Casimir bounds for Fe₈Mn₄ as a 12-site fragment of the simple cubic lattice

Sites 1, 2, 3, 4, 7, 8, 9, 10 are Fe³⁺ (s = 5/2); sites 5, 6, 11, 12 are Mn²⁺ (s = 5/2). H = Σ J Sᵢ·Sⱼ over 16 bonds (model values, cm⁻¹):
J = 20 on 5–8, 6–9, 8–11, 9–12
J = 10 on 1–2, 1–7, 2–3, 2–8, 3–4, 3–9, 4–10, 7–8, 8–9, 9–10
J = 6 on 5–6, 11–12
Bound E₀, the lowest of its 2.2×10⁹ energies, by splitting H into solvable pieces.

Bounds are rounded outwards (lower ones down, upper ones up). Gaps, the slack and its shares come from the printed numbers.

If H is a sum of pieces, E₀ is at least the sum of their lowest eigenvalues. S(A) sums the spins on the sites A, so S(A)² = Σ s(s+1) + 2Σ Sᵢ·Sⱼ. Two such spins of sizes a and b, coupled to c (written a ⊗ b → c), have S(A)·S(B) = [c(c+1) − a(a+1) − b(b+1)]/2. Images are under the 4 symmetries generated by (1 4)(2 3)(5 6)(7 10)(8 9)(11 12) and (5 11)(6 12).

Minimizing each bond, E₀ ≥ −10×10×(5/2)×(5/2 + 1) − 2×6×(5/2)×(5/2 + 1) − 4×20×(5/2)×(5/2 + 1) = −1680. That would need S₈·S(2,5,7,9,11) = −5×8.75 = −43.75, below its minimum −33.75.

A star is a site with some of its neighbours. A linear program shares the couplings among stars:
  5 S₈·S(2,5,7,11) ≥ −5×(5/2)×(10 + 1) = −137.5; likewise S₉·S(3,6,10,12)
  5 S₈·S(5,7,9,11) ≥ −5×(5/2)×(10 + 1) = −137.5; likewise S₉·S(6,8,10,12)
  10 S₁·S(2,7) ≥ −10×(5/2)×(5 + 1) = −150; likewise S₄·S(3,10)
  5 S₂·S(3,8) ≥ −5×(5/2)×(5 + 1) = −75; likewise S₃·S(2,9)
  3 S₅·S(6,8) ≥ −3×(5/2)×(5 + 1) = −45; likewise S₆·S(5,9), S₁₁·S(8,12) and S₁₂·S(9,11)
  7 S₈·S(5,11) ≥ −7×(5/2)×(5 + 1) = −105; likewise S₉·S(6,12)
Pairs in several pieces get their full J: 2×5 = 10 on 2–3, 2–8, 7–8, 8–9; 2×3 = 6 on 5–6; 7 + 2×5 + 3 = 20 on 5–8 (and pairs equivalent by symmetry). So E₀ ≥ −2×137.5 − 2×137.5 − 2×150 − 2×75 − 4×45 − 2×105 = −1390. Bicliques such as S(1,8)·S(2,7) gain nothing.

Any state's mean energy bounds E₀ from above. A collinear state with 2, 4, 5, 7, 9, 11 down satisfies every bond and gives −4×125 − 10×62.5 − 2×37.5 = −1200. In a coupled state Sᵢ acts as gᵢS(A) (projection theorem), with g = 1 at first. Joining A to B adds the energy K times the product S(A)·S(B), where K = Σ J gᵢgⱼ over the bonds between them:
  Align S(1,8) to 5: g = 1/2.
  Align S(2,5,7,11) to 10: g = 1/4.
  Align S(3,6,10,12) to 10: g = 1/4.
  Align S(4,9) to 5: g = 1/2.
  S(3,6,10,12) with S(4,9), 10 ⊗ 5 → 5: product (30 − 110 − 30)/2 = −55, K = 4×10×(1/4)×(1/2) + 2×20×(1/4)×(1/2) = 10, energy −550; g scales by (110 − 55)/30 = 11/6 and −5/6.
  S(1,8) with S(2,5,7,11), 5 ⊗ 10 → 5: product (30 − 30 − 110)/2 = −55, K = 4×10×(1/4)×(1/2) + 2×20×(1/4)×(1/2) = 10, energy −550; g scales by (30 − 55)/30 = −5/6 and 11/6.
  S(1,2,5,7,8,11) with S(3,4,6,9,10,12), 5 ⊗ 5 → 0: product (0 − 30 − 30)/2 = −30, K = 10×(11/24)×(11/24) + 2×6×(11/24)×(11/24) + 10×(−5/12)×(−5/12) = 1831/288, energy −9155/48.
So E₀ ≤ −2×550 − 9155/48 = −61955/48, with S = 0.

method | certified E₀ | relative gap to −1324.6
16 bonds | ≥ −1680.0 | 27%
+ 68 stars | ≥ −1390.0 | 4.9%
+ 5 bicliques | ≥ −1390.0 | 4.9%
+ mixtures of S(A)², S(B)², S(A)·S(B) on pairs, ≤ 6 connected sites, stars or bicliques (0.1 s) | ≥ −1390.0 | 4.9%
SDP, ⟨O†O⟩ ≥ 0 for O linear in the spins (27 moments, <0.1 s) | ≥ −1680.1 | 27%
SDP, O quadratic (726 moments, 0.6 s) | ≥ −1326.0 | 0.11%
collinear | ≤ −1200.0 | 9.4%
coupled | ≤ −1290.7 | 2.6%
matrix-product state (80 multiplets kept, S = 0, 2 s) | ≤ −1324.6 | 0

Uncertified ⟨Sᵢ·Sⱼ⟩, averaged over images, in the matrix-product state (coupled state in brackets): −7.06 (−6.88) on 1–2, −7.52 (−6.88) on 1–7, −6.94 (−6.30) on 2–3, −6.28 (−6.88) on 2–8, −7.02 (−6.30) on 5–6, −7.08 (−6.88) on 5–8, −6.36 (−6.88) on 7–8, −6.06 (−5.21) on 8–9. The last split's slack, −1324.6 + 1390 = 65.4, divides among its pieces by how far their means in that state (from unrounded correlations) exceed their minima:
piece | mean | minimum | share with images
5 S₂·S(3,8) | −66.1 | −75 | 27%
7 S₈·S(5,11) | −99.1 | −105 | 18%
3 S₅·S(6,8) | −42.3 | −45 | 17%
5 S₈·S(5,7,9,11) | −132.8 | −137.5 | 14%
10 S₁·S(2,7) | −145.8 | −150 | 13%
5 S₈·S(2,5,7,11) | −134.0 | −137.5 | 11%